Bounds on BHeH⁶⁺ (line, R = 0.6 bohr) carried over from other molecules

Two electrons move in the continuum around fixed nuclei: He, B and H lie on a line in that order, with spacing R, where R = 0.6. In atomic units Ĥ = h₁ + h₂ + 1/r₁₂, with h = −∇²/2 − 2/r_He − 5/r_B − 1/r_H. Energies omit the nuclear repulsion, 5/0.6 + 10/0.6 + 2/1.2 ≈ 26.667. The point group is C∞v, of whose rotations about the z axis only multiples of 45° are used to sort the states. How well do certified results for other charges and sizes bound the energy E of its lowest singlet and triplet, with no new integral?

Bounds are rounded outwards (lower ones down, upper ones up), with L/κ and its weighted sum rounded down. Percentages come from the printed numbers.

Let another molecule have the certified lower bound L, and fit on some of these centres when enlarged κ times. Scaling gives κT − ΣZ/r + 1/r₁₂ ≥ L/κ with its charges Z, where T is the kinetic energy. From a library of solved molecules of comparable charge and size, a linear program picks some, with weights w that use no more repulsion than Ĥ has (Σw ≤ 1), and leave a share t = 1 − Σwκ ≥ 0 of T. If charges totalling z are still missing, they and tT are bounded like a hydrogenic atom, which costs z²/t for singlets and 5z²/(8t) for triplets. Then E is at least Σ wL/κ less that cost. Each row names a molecule, its charges and the centres that it is put on, and κ is the first two centres' distance here over that in the molecule (rounded up if irrational).

singlets of diatomics | L | κ | Z at He | Z at B | Z at H | L/κ | w
BeHe⁴⁺ (4, 2) on B, He | −18.903 | 0.6/0.8 = 0.75 | 2 | 4 | 0 | −25.204 | 0.1
BeHe⁴⁺ (4, 2) on B, H | −18.903 | 0.6/0.8 = 0.75 | 0 | 4 | 2 | −25.204 | 0.1
BeLi⁵⁺ (4, 3) on B, He | −22.042 | 0.6/0.8 = 0.75 | 3 | 4 | 0 | −29.390 | 0.6
FBe¹¹⁺ (9, 4) on B, H | −103.222 | 0.6/0.3 = 2 | 0 | 9 | 4 | −51.611 | 0.2
weighted sum |  | 1 | 2 | 5 | 1 | −32.9970 | 1

No charge is missing, so E ≥ −32.9970.

singlets of up to three centres | L | κ | Z at He | Z at B | Z at H | L/κ | w
LiHe₂⁵⁺ (2, 3, 2) on He, B, H | −15.426 | 0.6/1 = 0.6 | 2 | 3 | 2 | −25.710 | 0.25
CHeH⁷⁺ (2, 6, 1) on He, B, H | −44.412 | 0.6/0.5 = 1.2 | 2 | 6 | 1 | −37.010 | 0.5
BeHe⁴⁺ (4, 2) on B, He | −18.903 | 0.6/0.8 = 0.75 | 2 | 4 | 0 | −25.204 | 1/6
NHe⁷⁺ (7, 2) on B, He | −54.923 | 0.6/0.4 = 1.5 | 2 | 7 | 0 | −36.616 | 1/12
weighted sum |  | 1 | 2 | 5 | 1 | −32.1845 | 1

No charge is missing, so E ≥ −32.1845. From above, the library's best singlet trial function for this shape, that of CHeH⁷⁺ (2, 6, 1) on He, B, H, with κ = 1.2, has T ≤ 32.879, 1/r₁₂ ≤ 3.468 and Σ1/r ≥ 4.165 at He, 11.422 at B and 3.893 at H, so E ≤ 32.879/1.2² + (3.468 − 2·4.165 − 5·11.422 − 3.893)/1.2 ≤ −32.054.

triplets of diatomics | L | κ | Z at He | Z at B | Z at H | L/κ | w
BeHe⁴⁺ (4, 2) on B, He | −15.046 | 0.6/0.8 = 0.75 | 2 | 4 | 0 | −20.062 | 0.25
BeHe⁴⁺ (4, 2) on B, H | −15.046 | 0.6/0.8 = 0.75 | 0 | 4 | 2 | −20.062 | 0.25
BBe⁷⁺ (5, 4) on B, He | −32.201 | 0.6/0.6 = 1 | 4 | 5 | 0 | −32.201 | 0.375
FBe¹¹⁺ (9, 4) on B, H | −77.188 | 0.6/0.3 = 2 | 0 | 9 | 4 | −38.594 | 0.125
weighted sum |  | 1 | 2 | 5 | 1 | −26.9307 | 1

No charge is missing, so E ≥ −26.9307.

triplets of up to three centres | L | κ | Z at He | Z at B | Z at H | L/κ | w
LiHeH⁴⁺ (2, 3, 1) on He, B, H | −12.305 | 0.6/0.8 = 0.75 | 2 | 3 | 1 | −16.407 | 1/18
LiHe₂⁵⁺ (2, 3, 2) on He, B, H | −13.432 | 0.6/1 = 0.6 | 2 | 3 | 2 | −22.387 | 1/6
CHeH⁷⁺ (2, 6, 1) on He, B, H | −32.983 | 0.6/0.5 = 1.2 | 2 | 6 | 1 | −27.486 | 11/18
BeHe⁴⁺ (4, 2) on B, He | −15.046 | 0.6/0.8 = 0.75 | 2 | 4 | 0 | −20.062 | 1/6
weighted sum |  | 1 | 2 | 5 | 1 | −24.7834 | 1

No charge is missing, so E ≥ −24.7834. From above, the library's best triplet trial function for this shape, that of CHeH⁷⁺ (2, 6, 1) on He, B, H, with κ = 1.2, has T ≤ 25.904, 1/r₁₂ ≤ 1.602 and Σ1/r ≥ 4.837 at He, 7.891 at B and 3.462 at H, so E ≤ 25.904/1.2² + (1.602 − 2·4.837 − 5·7.891 − 3.462)/1.2 ≤ −24.501.

Solving this system directly shows the losses. In brackets is each bound's distance from the direct upper bound, relative to the ionization energy (the ion's ground energy, from a separate trial function, less this level's upper bound: −17.527 + 32.070 = 14.543 for ¹Σ⁺, −17.527 + 24.539 = 7.012 for ³Σ⁺):

spin | direct enclosure | direct, without electron repulsion | carried lower bounds | carried upper bound
singlet | [−32.0703760, −32.0703541] | −35.056 (21%) | −32.9970 (6.4%), −32.1845 (0.78%) | −32.054 (0.11%)
triplet | [−24.539899, −24.539425] | −25.939 (20%) | −26.9307 (34%), −24.7834 (3.5%) | −24.501 (0.55%)

The carried bounds alone put the triplet at least 7.2706 above the singlet.